Ground state of a quantum graph with two independent loops and six Dirichlet ends

The wires are AB, BC, BF, CD, CF, DE, EH, FG, GJ, HI, IK, IL, JK, DO, EO, GO, HO, JO, KO of length 1. On each, the Hamiltonian is −d²/dx². At an end marked O, ψ = 0. At the vertices A to L, ψ is continuous and its outgoing slopes add up to zero. Bound the lowest level λ₁.

Bounds are rounded outwards (lower ones down, upper ones up), and the tabulated energies are rounded up. Gaps come from the printed bounds.

The total length is 19, and cutting AB or IL would isolate a part from O, so rearrangement onto an interval with one free end gives λ₁ ≥ π²/1444 ≥ 0.00683.

The torsion function w solves −w″ = 1. Its vertex values, named after the vertices, obey Σ(own − neighbour's)/ℓ = Σℓ/2, summed over a vertex's wires, of lengths ℓ:

2A − 2B = 1
−2A + 6B − 2C − 2F = 3
−2B + 6C − 2D − 2F = 3
−2C + 6D − 2E = 3
−2D + 6E − 2H = 3
−2B − 2C + 6F − 2G = 3
−2F + 6G − 2J = 3
−2E + 6H − 2I = 3
−2H + 6I − 2K − 2L = 3
−2G + 6J − 2K = 3
−2I − 2J + 6K = 3
−2I + 2L = 1

So (A, B, C, D, E, F, G, H, I, J, K, L) = (115, 107, 91, 51, 38, 91, 51, 39, 55, 38, 39, 63)/16.

wire | ℓ | w, with x from the first end | maximum | ∫w | ∫w²
AB | 1 | 115/16 − x²/2 | 115/16 at A | 337/48 | 49.31
BC | 1 | 107/16 − x/2 − x²/2 | 107/16 at B | 301/48 | 39.41
BF | 1 | 107/16 − x/2 − x²/2 | 107/16 at B | 301/48 | 39.41
CD | 1 | 91/16 − 2x − x²/2 | 91/16 at C | 217/48 | 20.96
CF | 1 | 91/16 + x/2 − x²/2 | 93/16 at x = 1/2 | 277/48 | 33.30
DE | 1 | 51/16 − 5x/16 − x²/2 | 51/16 at D | 2.865 | 8.26
EH | 1 | 19/8 + 9x/16 − x²/2 | 2.533 at x = 9/16 | 2.490 | 6.20
FG | 1 | 91/16 − 2x − x²/2 | 91/16 at F | 217/48 | 20.96
GJ | 1 | 51/16 − 5x/16 − x²/2 | 51/16 at G | 2.865 | 8.26
HI | 1 | 39/16 + 3x/2 − x²/2 | 55/16 at I | 145/48 | 9.21
IK | 1 | 55/16 − x/2 − x²/2 | 55/16 at I | 145/48 | 9.21
IL | 1 | 55/16 + x − x²/2 | 63/16 at L | 181/48 | 14.24
JK | 1 | 19/8 + 9x/16 − x²/2 | 2.533 at x = 9/16 | 2.490 | 6.20
DO | 1 | 51/16 − 43x/16 − x²/2 | 51/16 at D | 1.677 | 3.66
EO | 1 | 19/8 − 15x/8 − x²/2 | 19/8 at E | 61/48 | 2.09
GO | 1 | 51/16 − 43x/16 − x²/2 | 51/16 at G | 1.677 | 3.66
HO | 1 | 39/16 − 31x/16 − x²/2 | 39/16 at H | 1.302 | 2.19
JO | 1 | 19/8 − 15x/8 − x²/2 | 19/8 at J | 61/48 | 2.09
KO | 1 | 39/16 − 31x/16 − x²/2 | 39/16 at K | 1.302 | 2.19

For a positive function, the least value of −w″/w is a lower bound (Barta), so λ₁ ≥ 1/max w ≥ 0.1391. As a trial state, w gives λ₁ ≤ ∫w/∫w² ≈ 63.40/280.8, at most 0.2258.

A bound on λ₂ comes from the trace of the Green function. Between vertices it is the inverse R of the conductance matrix, and 304R has the lower triangle

A: 703
B: 399 399
C: 247 247 289
D: 95 95 111 159
E: 38 38 44 62 142
F: 247 247 205 79 32 289
G: 95 95 79 31 14 111 159
H: 19 19 21 27 60 17 11 153
I: 19 19 19 19 38 19 19 95 247
J: 38 38 32 14 10 44 62 16 38 142
K: 19 19 17 11 16 21 27 37 95 60 153
L: 19 19 19 19 38 19 19 95 247 38 95 551

Setting ψ = 0 at all vertices lowers no level, and reduces Σ1/λₙ by T = Σℓ(Rᵤᵤ + Rᵤᵥ + Rᵥᵥ)/3 = (1501 + 935 + 935 + 559 + 783 + 363 + 355 + 559 + 363 + 495 + 495 + 1045 + 355 + 159 + 142 + 159 + 153 + 142 + 153)/912 = 3217/304. It leaves the lowest levels π² and π². So 1/λ₁ ≤ T + 1/π², or λ₁ ≥ 0.09360, and 1/λ₂ ≤ T + 2/π² − 1/0.2258, or λ₂ ≥ 0.157. That fails to clear 0.2258.

Grounding one more vertex (ψ = 0 there) gives a lowest level of at most λ₂. The new torsion function peaks at 3.743 for A, 76/21 for B, 3.564 for C, 5.283 for D, 6.552 for E, 3.564 for F, 5.283 for G, 6.885 for H, 90/13 for I, 6.552 for J, 6.885 for K and 7.052 for L. With C grounded it has A = 5379/2312, B = 4223/2312, D = 2319/2312, E = 3489/2312, F = 1911/1156, G = 3775/2312, H = 585/289, I = 7083/2312, J = 4035/2312, K = 143/68, L = 8239/2312 and peaks at L, so Barta gives λ₂ ≥ 0.280.

The energy of w is 63.40/280.8 ≈ 0.2258, and its variance is 19/280.8 − 0.2258² ≈ 0.0167. Temple's bound is 0.2258 − 0.0167/(0.28 − 0.2258), which leaves nothing. Each further step solves −v″ = w and replaces w by v. The table gives its energy and variance, and Temple's bound both with λ₂ ≥ 0.28 and with λ₂ ≥ 0.452, which an exact count of levels proves.

step | upper | variance | lower, with 0.28 | with 0.452 | smaller gap/upper | time so far
1 | 0.2258 | 0.0167 | no bound | 0.1519 | 33% | <1 ms
2 | 0.20414 | 0.001208 | 0.1882 | 0.1992 | 2.4% | 2 ms
3 | 0.200577 | 0.000216 | 0.19785 | 0.19971 | 0.43% | 4 ms
4 | 0.199895 | 4.2×10⁻⁵ | 0.19937 | 0.19972 | 0.088% | 7 ms